XY triangular-lattice fragment of four spins with a uniform cavity mode

With Pauli matrices X, Y, Z, and no cut-off on the quanta, whose energy is the unit,
H = h + a†a + gV(a + a†), g = 0.2,
h = 0.25(X₁ + X₂ + X₃ + X₄) − 0.5(X₁X₂ + Y₁Y₂ + X₂X₃ + Y₂Y₃ + X₂X₄ + Y₂Y₄ + X₃X₄ + Y₃Y₄),
V = Z₁ + Z₂ + Z₃ + Z₄.
Enclose the lowest energy E.

Bounds are rounded outwards (lower ones down, upper ones up). Gaps come from the printed numbers.

h has the lowest level −3.3629. With |A|² = A†A, dropping |a + gV|² leaves h − 0.04V² ≥ −3.430, where
V² = 4 + 2(Z₁Z₂ + Z₁Z₃ + Z₁Z₄ + Z₂Z₃ + Z₂Z₄ + Z₃Z₄).
The bound ignores the commutators
C = [h, V] = −0.5i(Y₁ + Y₂ + Y₃ + Y₄),
D = [V, C] = −X₁ − X₂ − X₃ − X₄,
C†C = 1 + 0.5(Y₁Y₂ + Y₁Y₃ + Y₁Y₄ + Y₂Y₃ + Y₂Y₄ + Y₃Y₄).

Eigenstates have ⟨[H, Va]⟩ = ⟨(C − V)a − gV²⟩ = 0. Adding cg times this and its adjoint turns the square into |a + g(1 − c)V − gcC|², and leaves h − g²[(1 + c²)V² − c(1 − c)D + c²C†C]. Its lowest level, a lower bound on E for any c, is at least −3.415 at c = 0.15, −3.413 at 0.2, −3.412 at 0.25, −3.413 at 0.3 and −3.419 at 0.4 (near the best of eleven values tried, 10 ms in all). For c = 0.25 the operator is
h − 0.0425V² + 0.0075D − 0.0025C†C = −0.1725 + 0.2425(X₁ + X₂ + X₃ + X₄) − 0.5(X₁X₂ + X₂X₃ + X₂X₄ + X₃X₄) − 0.50125(Y₁Y₂ + Y₂Y₃ + Y₂Y₄ + Y₃Y₄) − 0.085(Z₁Z₂ + Z₁Z₃ + Z₁Z₄ + Z₂Z₃ + Z₂Z₄ + Z₃Z₄) − 0.00125(Y₁Y₃ + Y₁Y₄).

The adiabatic bound works with the coordinate q = (a + a†)/2 instead. The zero-point energy of an oscillator of frequency κ gives a†a ≥ (1 − κ²)q² − (1 − κ)/2, and what is left can be minimized at each q. The lowest level of h + 0.4qV is concave in q, so it lies above its chords, and its slope is at most 1.6 in size. At q = 0, ±0.2, …, ±1 it is at least −3.363, −3.372, −3.4, −3.446, −3.511, −3.595. With κ = 0.7 the worst piece is −3.363 − 0.045q + 0.51q² − 0.15, at q ≈ 0.044, so E ≥ −3.514. A finer and wider grid gives −3.433 at κ = 0.88, and a coherent state at q = 0 gives E ≤ −3.362.

Ritz gives −3.3928 with 1 quantum, −3.39483 with 2 and −3.3949548 with 4. From below, E ≥ x if every 16×16 pivot Fₙ = h + n − x − (n + 1)g²VFₙ₊₁⁻¹V is positive, where a completed square shows Fₙ ≥ n/2 for large n. With that and Ritz at 15 quanta, E is in [−3.3949552, −3.3949551] (40 ms). Relative to the shift from h's level (≈ 0.0321) the gaps are 109% (square), 53% (commutator) and 119% (adiabatic).

uncertified means | h | V² | D | C†C
lowest level at c = 0 | −3.36 | 1.80 | 3.56 | 1.86
at c = 0.25 | −3.36 | 1.78 | 3.56 | 1.87
Ritz state, with ⟨a†a⟩ ≈ 0.018 | −3.34 | 1.72 | 3.45 | 1.97

As g varies, with the lower bounds on the left:
g | square | commutator (c) | adiabatic (κ) | E | coherent state
0.05 | −3.367 | −3.366 (0.25) | −3.368 (0.99) | [−3.365, −3.364] | −3.362
0.1 | −3.379 | −3.375 (0.25) | −3.378 (0.97) | [−3.371, −3.370] | −3.362
0.15 | −3.400 | −3.390 (0.25) | −3.398 (0.93) | [−3.381, −3.380] | −3.362
0.2 | −3.430 | −3.412 (0.25) | −3.433 (0.88) | [−3.395, −3.394] | −3.362
0.3 | −3.530 | −3.489 (0.25) | −3.520 (0.7) | [−3.445, −3.444] | −3.362
0.4 | −3.726 | −3.657 (0.2) | −3.709 (0.35) | [−3.552, −3.551] | −3.362